The order of the low levels of LiHe₂H⁶⁺ (line, R = 1.25 bohr)

Two electrons move in the continuum around fixed nuclei: Li, He(1), H and He(2) lie on a line in that order, with spacing R, where R = 1.25. In atomic units Ĥ = h₁ + h₂ + 1/r₁₂, with h = −∇²/2 − 3/r_Li − 2/r_He(1) − 1/r_H − 2/r_He(2). Energies omit the nuclear repulsion, 2·2/1.25 + 6/1.25 + 3/2.5 + 4/2.5 + 6/3.75 = 12.4. The point group is C∞v, of whose rotations about the z axis only multiples of 45° are used to sort the states. Levels are numbered 1¹Σ⁺, 2¹Σ⁺, … in each sector. How much of their order can be proved?

Bounds are rounded outwards (lower ones down, upper ones up). Gaps come from the printed numbers.

The states of h below −2.11 are counted by the eigenvalues above 1 of its Birman–Schwinger kernel. Expanding that in 1540 Sturmians, with a bound on the rest, shows that eigenvalue number 16 is at most 0.965, so there are only 15: 7×σ + 3×π + δ. Gaussian orbitals |i⟩ approximate those, and 3×π + 5×σ + δ more allow for correlation. Bounds on their residuals prove h ≥ Σ eᵢ|i⟩⟨i| − 2.11(1 − P), where P projects on all 28. These are the main ones used below, with their radius about the centre of charge, their mean inverse distance from each kind of centre (which shows where they sit) and their e:

orbital | √⟨r²⟩ | ⟨1/r_Li⟩ | ⟨1/r_He(1)⟩ | ⟨1/r_H⟩ | ⟨1/r_He(2)⟩ | e
1σ | 1.52 | 2.75 | 1.00 | 0.44 | 0.28 | −7.172
2σ | 1.00 | 1.08 | 1.97 | 0.86 | 0.42 | −5.590
3σ | 1.97 | 0.37 | 0.60 | 1.07 | 1.69 | −4.582
1π | 1.61 | 0.78 | 0.84 | 0.54 | 0.34 | −3.523
4σ | 1.8 | 0.55 | 0.82 | 1.15 | 1.09 | −3.479

Without repulsion a configuration has its bare energy, the sum of its e. A state with an electron outside P is only known to lie above −7.172 − 2.11 = −9.282, a ceiling on every bound from these orbitals. Bazley's projection restores part of the repulsion: by Cauchy–Schwarz, 1/r₁₂ is at least the operator that is (Q r₁₂ Q)⁻¹ on a set Q of configurations and 0 elsewhere, so that replacement lowers every level. Here Q holds all 784 products, and the true Ĥ in the same space gives upper bounds (13 s). Each gap is relative to the level's distance below the one-electron ion at −7.169.

level | leading configuration (uncertified) | its bare energy | lower | upper | gap
1¹Σ⁺ | (1σ)² 89% | −7.172 − 7.172 = −14.344 | −12.960 | −12.858 | 1.8%
1³Σ⁺ | 1σ 2σ 97% | −7.172 − 5.590 = −12.762 | −12.063 | −12.048 | 0.31%
2¹Σ⁺ | 1σ 2σ 66% | −7.172 − 5.590 = −12.762 | −11.769 | −11.693 | 1.7%
2³Σ⁺ | 1σ 3σ 96% | −7.172 − 4.582 = −11.754 | −11.396 | −11.386 | 0.24%
3¹Σ⁺ | 1σ 3σ 72% | −7.172 − 4.582 = −11.754 | −11.328 | −11.281 | 1.1%
3³Σ⁺ | 1σ 4σ 97% | −7.172 − 3.479 = −10.651 | −10.171 | −10.155 | 0.54%
4¹Σ⁺ | (2σ)² 72% | −5.590 − 5.590 = −11.180 | −10.157 | −10.090 | 2.3%
5¹Σ⁺ | 1σ 4σ 79% | −7.172 − 3.479 = −10.651 | −10.105 | −10.060 | 1.6%
1³Π | 1σ 1π 93% | −7.172 − 3.523 = −10.695 | −10.041 | −10.025 | 0.56%
1¹Π | 1σ 1π 87% | −7.172 − 3.523 = −10.695 | −9.993 | −9.967 | 0.93%
4³Σ⁺ | 2σ 3σ 98% | −5.590 − 4.582 = −10.172 | −9.709 | −9.698 | 0.43%

The same calculation puts every other level at −9.599 or above, so exactly 5·1 + 1·2 + 4·3 + 1·6 = 25 states lie lower, counting each level's spin and spatial degeneracy. The proved order is 1¹Σ⁺ < 1³Σ⁺ < 2¹Σ⁺ < 2³Σ⁺ < 3¹Σ⁺ < {3³Σ⁺, 4¹Σ⁺, 5¹Σ⁺} < 1³Π < 1¹Π < 4³Σ⁺, with chains of overlapping enclosures in braces. Within braces, 3³Σ⁺ lies below 5¹Σ⁺. Repulsion puts 5¹Σ⁺ below 1¹Π, although 1σ 4σ starts 0.044 above 1σ 1π.

Separate Temple–Lehmann bounds with correlated Gaussians narrow 1¹Σ⁺ to [−12.866002, −12.865881], 1³Σ⁺ to [−12.049375, −12.048907], 2¹Σ⁺ to [−11.70012, −11.69967], 3¹Σ⁺ to [−11.28678, −11.28605] and 1³Π to [−10.03153, −10.02946].

Where one configuration makes up at least half of both a triplet and a singlet of the same symmetry, the best of these enclosures test Hund's rule. The means are those of the pure configuration in each spin:

configuration | levels | ⟨r₁₂⟩ | ⟨1/r₁₂⟩ | singlet − triplet | lower level
1σ 2σ | 1³Σ⁺, 2¹Σ⁺ | 1.55, 1.27 | 0.738, 1.16 | [0.348787, 0.349705] | triplet
1σ 3σ | 2³Σ⁺, 3¹Σ⁺ | 3.15, 3.14 | 0.362, 0.397 | [0.09922, 0.10995] | triplet
1σ 4σ | 3³Σ⁺, 5¹Σ⁺ | 2.58, 2.54 | 0.502, 0.589 | [0.050, 0.111] | triplet
1σ 1π | 1³Π, 1¹Π | 1.65, 1.54 | 0.720, 0.842 | [0.03646, 0.06453] | triplet